Ground-state conditions on ⟨X⟩ for the transverse-field Ising antiferromagnet on a six-coordinated tetragonal net, J = (1, 0.6, 1), h = 1.5

Spins 1/2 with Pauli matrices X, Y, Z sit on an infinite six-coordinated tetragonal net. Its 3D cell has eight sites (A1 to A8), and A2(0,−1,0) is A2 shifted by (0,−1,0) cells. Each cell's 24 bonds form three symmetry classes:
class 1, J₁ = 1: A1–A2, A1–A2(0,−1,0), A3–A8, A3–A8(−1,0,0), A4–A6, A4–A6(1,0,0), A5–A7, A5–A7(0,−1,0) (making chains)
class 2, J₂ = 0.6: A1–A6, A1–A6(0,0,1), A2–A3, A2–A3(0,0,1), A4–A5, A4–A5(0,0,−1), A7–A8, A7–A8(0,0,1) (making chains)
class 3, J₃ = 1: A1–A3(0,−1,0), A1–A4, A2–A6(0,0,1), A2–A8(−1,0,1), A3–A7, A4–A7(0,−1,0), A5–A6(1,0,1), A5–A8(0,0,1) (making squares)
H = Σ J ZᵢZⱼ − h Σ Xᵢ counts each bond once, with h = 1.5. Bound x, the mean of ⟨X⟩ over the sites, from both sides, for every periodic state that has the least energy per site, e.

Bounds and ranges are rounded outwards (lower ends down, upper ends up). Widths and percentages come from the printed numbers.

Let z₁, z₂, z₃ be the means of ⟨ZZ⟩ over each class and x that of ⟨X⟩ over the sites. Then e = z₁ + 0.6 z₂ + z₃ − 1.5 x. A ground state is stationary, ⟨[H, O]⟩ = 0 for any local O. It is also stable, ⟨P†[H, P]⟩ ≥ 0, as no local operator P can lower its energy (Bratteli–Kishimoto–Robinson). Both conditions are linear in the state, so they survive averaging over symmetries.

Call A1 site 0 and its neighbours A2, A2(0,−1,0), A6, A6(0,0,1), A4, A3(0,−1,0) sites 1 to 6. Then
  [H, Z₀]/2i = 1.5 Y₀
  [H, Y₀]/2i = −1.5 Z₀ − X₀Z₁ − X₀Z₂ − 0.6 X₀Z₃ − 0.6 X₀Z₄ − X₀Z₅ − X₀Z₆
For P = aZ₀ + ibY₀, stability reads a²(1.5 x) + 2ab(1.5) + b²(1.5 x − 2z₁ − 1.2 z₂ − 2z₃) ≥ 0 for all real a and b. So x > 0 and, since |⟨ZZ⟩| ≤ 1, the determinant gives 1.5 x² + 5.2 x ≥ 1.5. That alone proves x ≥ 0.267.
Stationarity of Y₀Z₁, with equivalent strings merged, is
  −x + 1.5 ⟨Y₀Y₁⟩ − 1.5 z₁ − ⟨X₀Z₁Z₂⟩ − 0.6 ⟨X₀Z₁Z₃⟩ − 0.6 ⟨X₀Z₁Z₄⟩ − ⟨X₀Z₁Z₅⟩ − ⟨X₀Z₁Z₆⟩ = 0.

Any state bounds e from above. These repeat a unit along the given cell vectors, perhaps with commuting or disjoint gates on top, so that interval arithmetic can evaluate them on the infinite lattice.
optimized unit | repeated by | e ≤
eight unentangled spins | (1,0,0) (0,1,0) (0,0,1) | −1.8017
eight spins with 24 commuting gates exp(−iθSᶻSᶻ), one a bond, in local axes | (1,0,0) (0,1,0) (0,0,1) | −1.8295
one 16-site cluster | (1,0,1) (1,0,−1) (0,1,1) | −1.8187
one 16-site cluster joined by three 4-site and two 2-site gates | (1,0,0) (0,1,1) (0,1,−1) | −1.8321

The matrix ⟨P†Q⟩ over any list of operators is positive semidefinite in every state. A ground state averaged over symmetries keeps its energy, so entries can be equated under translations and 8 point operations, and many vanish or coincide by spin symmetries and time reversal. Optimizing over the remaining entries, or moments, is a semidefinite program, whose dual certificate is verified in interval arithmetic. The list is centred on A1, with 1 included, and reach is the sum of an operator's sites' distances from the centre, in bonds. This positivity uses X, Y, Z to reach 1 (21); H's own bond strings to reach 2 (9); other Pauli strings on bonds to reach 2 (72). Stability uses X, Y, Z to reach 1 (21); bond strings to reach 1 (54). The equations come from those short products O of two listed operators whose commutator needs no new moment. Each row minimizes and maximizes x, and also e where no trial energy is assumed.
row | constraints | moments | equations | x | width, of the possible 2 | e | seconds for x
1 | positivity, and e at most the unentangled state's | 536 | 0 | 0.416 to 0.941 | 26% | ≥ −1.9057 | 0.4
2 | positivity, and e at most the best trial state's | 536 | 0 | 0.481 to 0.921 | 22% | ≥ −1.9057 | 0.4
3 | positivity and stationarity, with no trial state | 536 | 12 | −0.902 to 0.937 | 92% | −1.9056 to 2.8215 | 0.3
4 | row 3, and stability for P on one site | 536 | 12 | 0.525 to 0.937 | 21% | −1.9056 to −1.5065 | 0.4
5 | row 3, and stability for sums of one-site operators | 626 | 35 | 0.538 to 0.897 | 18% | −1.8914 to −1.6395 | 0.7
6 | row 5, with bond strings in those sums | 1040 | 107 | 0.591 to 0.889 | 15% | −1.8861 to −1.7362 | 3
7 | row 6 without stationarity | 1040 | 0 | 0.580 to 0.899 | 16% | −1.9054 to −1.7124 | 2
8 | row 6, and e at most the best trial state's | 1040 | 107 | 0.591 to 0.859 | 13% | ≥ −1.8861 | 2
9 | row 8 with longer lists | 3135 | 108 | 0.593 to 0.842 | 12% | ≥ −1.8736 | 36

Row 9 takes X, Y, Z to reach 2 (90); H's own bond strings to reach 4 (51) for positivity. The trial energy alone (row 2) leaves a window of 0.44, stability and stationarity alone (row 6) leave 0.298, and together (row 8) they leave 0.268. With no wavefunction at all, the conditions prove e ≤ −1.7362, which is weaker than even the unentangled state.

The rows' certificates aren't printed. Row 9 gives the best lower bound on e, and a trial state the best upper one. So −1.8736 ≤ e ≤ −1.8321, which is 0.0304 to 0.0719 below the unentangled state's −1.8017. Diagonalizing 16 sites with periods (1,0,1) (1,0,−1) (0,1,1) gives an uncertified −1.8408.
The result is 0.593 ≤ x ≤ 0.842, from row 9. The unentangled state has 0.536, which is ruled out, and the best trial state has 0.631. Row 8 also bounds other symmetry-averaged means:
mean | proved range
z₁ | −0.662 to −0.136
z₂ | −0.252 to 0.614
z₃ | −0.662 to −0.136
ZZ on A1–A7(0,−1,0) (2 steps apart) | −0.378 to 0.658
ZZ on A1–A5 (2 steps apart) | −0.654 to 0.495

At other fields, row 6 needs no trial state to give:
h | x | e | width of e's range, relative to its lower end
0.5 | 0.181 to 0.761 | −1.4453 to −0.7526 | 48%
1 | 0.376 to 0.838 | −1.5909 to −1.2577 | 21%
2 | 0.774 to 0.921 | −2.2930 to −2.2089 | 3.7%
2.5 | 0.874 to 0.942 | −2.7346 to −2.6834 | 1.9%
3.5 | 0.945 to 0.966 | −3.6664 to −3.6438 | 0.62%